What the relaxed density matrices get wrong: Cl···H···NH₂ with H1 1.32 Å from Cl and 1.71 Å from N (doublet), in 6-31G

The reacting complex Cl···H···NH₂, with H1 1.32 Å from Cl and 1.71 Å from N, in a straight line. Its nuclei are fixed at these points, in Å:
H1 0.237 −0.046 0
Cl −1.082 −0.001 0
N 1.946 −0.105 0
H4 2.27 0.397 −0.817
H5 2.27 0.397 0.817
We keep 15 electrons in 22 localized ROHF/6-31G orbitals of the doublet, and freeze 12 core electrons. Filled in Hartree–Fock: 1 = σ(H1–Cl), 2 = s(Cl), 3 = pz(Cl), 4 = p(Cl), 5 = sp(N), 6 = σ(N–H4), 7 = σ(N–H5). Half filled: 8 = p(N). Empty: 9 = σ*(H1–Cl), 10 = σ*(N–H4), 11 = σ*(N–H5). Outer (empty, and beyond the valence shells): 12 = s on H1; 13–16 = s, px, py, pz on Cl; 17–20 = s, px, py, pz on N; 21 = s on H4; 22 = s on H5.

H is the Hamiltonian in these orbitals, defined by its integrals rounded to doubles, and E₀ is its lowest doublet energy, in this finite basis and not the continuum. Energies are in millihartree, measured from the Hartree–Fock energy, rounded to −515.57401 hartree. Hartree–Fock means the solution that our iterations reach, which need not be the lowest. Bounds are proved, rounding errors included, and other numbers are only computed. The bounds are rounded outwards, and the windows between them come from the printed numbers. A solve can stop short of its optimum, usually by under 0.1 millihartree, so two solves of the same program can differ slightly.

A lower bound L comes from a semidefinite program that writes H − L as a sum of squares, plus terms that vanish at this electron number and spin. The P, Q and G conditions supply the squares O†O in which O is a sum of terms a_p a_q (P), of terms a†_p a†_q (Q), or of terms a†_p a_q and a constant (G). The T2′ condition supplies (C + u)†(C + u) + (C + v)(C + v)†, whose three-body parts cancel. Here C is a sum of cubic terms a†_p a_q a_r, and u and v are sums of single annihilators. The T1 condition supplies C†C + CC† with C a sum of terms a_p a_q a_r. We take the state with S_z = S, and call cubic terms doublet or quartet as they change S_z by ½ or 3/2. The quartet part of T2′ has no u or v, so it is plain T2. The dual program minimizes the energy over one- and two-electron density matrices that give the vanishing terms a zero mean and no allowed square a negative one. No real state need have these relaxed density matrices. A square's mean is a quadratic form in its coefficients, so each condition says that this form's matrix has no negative eigenvalue. To write it, we normal-order the terms with respect to Hartree–Fock, and count distinct products of spin-orbital operators as orthonormal.

An upper bound comes from a trial state, for which we try two or more choices of orbitals and starting point, suggested by a rough solve with the whole T2′ doublet, and keep the most promising. Apart from the bound, we compute the state's second-order perturbation correction, from a random sample of its terms if there are too many to sum. After the rough solve, each solve starts near the trial state's density matrices or from an earlier solution, so a relaxed value that hardly affects the lower bound can stay too close to the trial state's.

A selected-CI trial state of about 2 million determinants in localized orbitals gives E₀ ≤ −163.9, and second-order perturbation theory would lower its energy by 0.14. In the tables of lower bounds, each row adds its own conditions to P, Q and G. T2′ there means its doublet part. Some rows restrict the index triples pqr of C, but not u and v. Occupied means filled or half filled in Hartree–Fock, and outer orbitals are the empty ones beyond the valence shells. Before the bound comes the lowest eigenvalue of the added matrix at the relaxed density matrices of P, Q and G, in thousandths. A negative eigenvalue is a violation, and any above −0.05 is shown as 0.
conditions | T2′ triples | lowest eigenvalue | E₀ ≥ | window
(a) P, Q and G alone | 0 | – | −200.5 | 36.6
(b) T1 | – | −10.2 | −186.6 | 22.7
(c) T2′ with at most one outer index | 5324 | −22.8 | −170.2 | 6.3
(d) T2′ in full | 10648 | −24.2 | −164.9 | 1.0

To see how each relaxation gets below the truth, we compare its density matrices with the trial state's, which are themselves only approximate. Write H as its Hartree–Fock energy plus the Fock operator and the repulsion, both normal-ordered with respect to Hartree–Fock. The class (pq|rs) holds the repulsion's terms that move one electron from q to p and another from s to r, and their adjoints, where f is a filled spin orbital and e an empty one. These are their means.
part of H | trial state | (a) | (b) | (c) | (d)
Fock operator | 202.1 | 282.5 | 255.1 | 222.4 | 206.4
(fe|fe), double excitations | −320.8 | −392.0 | −365.8 | −333.9 | −323.1
(fe|ef), exchange between a hole and a particle | 53.7 | 71.2 | 64.7 | 57.3 | 54.1
(ff|ee), attraction between a hole and a particle | −187.9 | −461.1 | −377.5 | −226.7 | −193.1
(ff|ff), scattering of two holes | 49.3 | 162.0 | 131.5 | 61.5 | 50.6
(ee|ee), scattering of two particles | 46.6 | 155.8 | 121.1 | 59.9 | 48.0
(ff|fe), a hole making a particle–hole pair | −5.2 | −13.7 | −12.0 | −7.6 | −5.5
(ee|fe), a particle making a particle–hole pair | −1.8 | −5.2 | −3.7 | −3.1 | −2.1
total, before rounding | −164.0 | −200.5 | −186.5 | −170.2 | −164.8

The Fock operator charges for moving electrons. These are the changes in occupation from Hartree–Fock, in thousandths, for some of the orbitals.
orbital | trial state | (a) | (b) | (c) | (d)
1 σ(H1–Cl) | −28 | −35 | −33 | −29 | −28
2 s(Cl) | −12 | −17 | −15 | −12 | −12
3 pz(Cl) | −12 | −25 | −20 | −17 | −12
4 p(Cl) | −12 | −27 | −21 | −17 | −13
5 sp(N) | −26 | −54 | −44 | −31 | −27
6 σ(N–H4) | −29 | −34 | −34 | −29 | −29
8 p(N) | −2 | 25 | 14 | 0 | −2
9 σ*(H1–Cl) | 32 | 44 | 42 | 36 | 33
10 σ*(N–H4) | 25 | 33 | 31 | 27 | 26
12 outer s(H1) | 2.1 | 3.6 | 3.2 | 2.8 | 2.2
13 outer s(Cl) | 7 | 11 | 9 | 8 | 7
14 outer px(Cl) | 4.7 | 7.9 | 6.4 | 5.7 | 4.9
17 outer s(N) | 5.0 | 6.3 | 6.1 | 5.6 | 5.1
18 outer px(N) | 7.4 | 9.5 | 8.7 | 8.1 | 7.5

Next we sort the amplitudes ⟨a†_a↑ a†_b↓ a_j↓ a_i↑⟩ of the double excitations by their size in the trial state. The entries are the sums of their squares, in thousandths.
size (leaving out those under 0.0003) | number | trial state | (a) | (b) | (c) | (d)
over 0.03 | 7 | 25.9 | 34.3 | 29.7 | 26.7 | 26.1
0.01 to 0.03 | 101 | 26.0 | 44.0 | 35.8 | 28.8 | 26.4
0.003 to 0.01 | 344 | 10.2 | 26.9 | 18.9 | 11.8 | 10.4
0.001 to 0.003 | 643 | 2.14 | 12.9 | 6.59 | 2.78 | 2.25
0.0003 to 0.001 | 1306 | 0.45 | 5.6 | 2.5 | 0.62 | 0.49

Last, in each class, some of the single means that P, Q and G get most wrong. Each is of a†_p↑ a†_r↓ a_s↓ a_q↑, normal-ordered and in thousandths, and comes after its coefficient (pq|rs) in H.

Double excitations:
p,q,r,s | (pq|rs) | trial state | (a) | (b) | (c) | (d)
3,13,3,13: pz(Cl), outer s(Cl), pz(Cl), outer s(Cl) | 29 | −17.6 | −37.3 | −25.6 | −19.3 | −17.8
4,13,4,13: p(Cl), outer s(Cl), p(Cl), outer s(Cl) | 29 | −17.6 | −37.1 | −25.6 | −19.3 | −17.8
5,9,1,8: sp(N), σ*(H1–Cl), σ(H1–Cl), p(N) | 9 | −14.6 | −31.2 | −28.4 | −15.8 | −14.8
5,9,5,9: sp(N), σ*(H1–Cl), sp(N), σ*(H1–Cl) | 33 | −20.3 | −37.7 | −28.2 | −24.8 | −20.9
5,10,5,11: sp(N), σ*(N–H4), sp(N), σ*(N–H5) | −23 | 11.6 | 33.3 | 21.7 | 12.9 | 11.9
5,10,7,9: sp(N), σ*(N–H4), σ(N–H5), σ*(H1–Cl) | 4 | −2.9 | −20.3 | −9.1 | −3.8 | −3.1
6,9,5,8: σ(N–H4), σ*(H1–Cl), sp(N), p(N) | 7 | −5.0 | −25.9 | −16.1 | −6.9 | −5.3
6,9,7,8: σ(N–H4), σ*(H1–Cl), σ(N–H5), p(N) | 6 | −2.6 | −19.4 | −7.0 | −3.3 | −2.7
8,9,5,9: p(N), σ*(H1–Cl), sp(N), σ*(H1–Cl) | −20 | 13.2 | 33.3 | 20.8 | 16.2 | 13.7

Exchange between a hole and a particle:
p,q,r,s | (pq|rs) | trial state | (a) | (b) | (c) | (d)
2,9,8,5: s(Cl), σ*(H1–Cl), p(N), sp(N) | 4 | 0.7 | 2.0 | 1.0 | 0.8 | 0.7
4,9,8,4: p(Cl), σ*(H1–Cl), p(N), p(Cl) | −3 | 0.1 | 1.4 | 0.5 | 0.2 | 0.1
8,9,9,5: p(N), σ*(H1–Cl), σ*(H1–Cl), sp(N) | −20 | −1.5 | −2.9 | −2.6 | −1.8 | −1.5
8,19,9,5: p(N), outer py(N), σ*(H1–Cl), sp(N) | −24 | −1.8 | −3.3 | −2.5 | −2.1 | −1.9

Attraction between a hole and a particle:
p,q,r,s | (pq|rs) | trial state | (a) | (b) | (c) | (d)
5,5,8,8: sp(N), sp(N), p(N), p(N) | 605 | −0.8 | −11.8 | −8.1 | −2.1 | −1.0
8,8,8,8: p(N), p(N), p(N), p(N) | 663 | −3.5 | −13.2 | −9.0 | −5.9 | −3.8
9,9,5,5: σ*(H1–Cl), σ*(H1–Cl), sp(N), sp(N) | 341 | −2.0 | −12.6 | −9.0 | −3.2 | −2.3

Scattering of two holes:
p,q,r,s | (pq|rs) | trial state | (a) | (b) | (c) | (d)
5,5,4,4: sp(N), sp(N), p(Cl), p(Cl) | 189 | 0.1 | 7.4 | 3.8 | 0.9 | 0.2
5,5,5,5: sp(N), sp(N), sp(N), sp(N) | 755 | 5.4 | 12.8 | 10.8 | 6.5 | 5.5

Scattering of two particles:
p,q,r,s | (pq|rs) | trial state | (a) | (b) | (c) | (d)
9,9,8,8: σ*(H1–Cl), σ*(H1–Cl), p(N), p(N) | 298 | 1.7 | 12.3 | 10.8 | 2.8 | 2.0
10,10,9,9: σ*(N–H4), σ*(N–H4), σ*(H1–Cl), σ*(H1–Cl) | 247 | 0.5 | 6.6 | 4.6 | 0.8 | 0.6
11,11,8,8: σ*(N–H5), σ*(N–H5), p(N), p(N) | 513 | 1.4 | 8.8 | 6.5 | 2.0 | 1.5

A hole making a particle–hole pair:
p,q,r,s | (pq|rs) | trial state | (a) | (b) | (c) | (d)
5,9,5,5: sp(N), σ*(H1–Cl), sp(N), sp(N) | −98 | 0.9 | 3.4 | 2.0 | 1.3 | 0.9
5,10,7,5: sp(N), σ*(N–H4), σ(N–H5), sp(N) | −22 | 0.1 | 3.0 | 0.9 | 0.2 | 0.1
6,11,5,5: σ(N–H4), σ*(N–H5), sp(N), sp(N) | −32 | 0.0 | 3.1 | 1.0 | 0.2 | 0.1

A particle making a particle–hole pair:
p,q,r,s | (pq|rs) | trial state | (a) | (b) | (c) | (d)
1,9,8,9: σ(H1–Cl), σ*(H1–Cl), p(N), σ*(H1–Cl) | 7 | 3.0 | 5.0 | 4.5 | 3.3 | 3.1
5,9,8,8: sp(N), σ*(H1–Cl), p(N), p(N) | −73 | 0.6 | 2.8 | 2.2 | 0.8 | 0.7
5,9,8,18: sp(N), σ*(H1–Cl), p(N), outer px(N) | 29 | 0.3 | −1.7 | −0.7 | 0.2 | 0.3
8,9,8,8: p(N), σ*(H1–Cl), p(N), p(N) | 69 | −0.4 | −3.9 | −3.0 | −0.8 | −0.5

With P, Q and G alone, 19 of the 28 errors here that have a nonzero coefficient lower the energy. Over whole classes, that relaxation's errors are 80.4 in the Fock operator, −71.2 in the double excitations, 17.5 in the exchange, −273.2 + 112.7 + 109.2 = −51.3 in the attraction and scattering together, and −8.5 − 3.4 = −11.9 in the last two classes.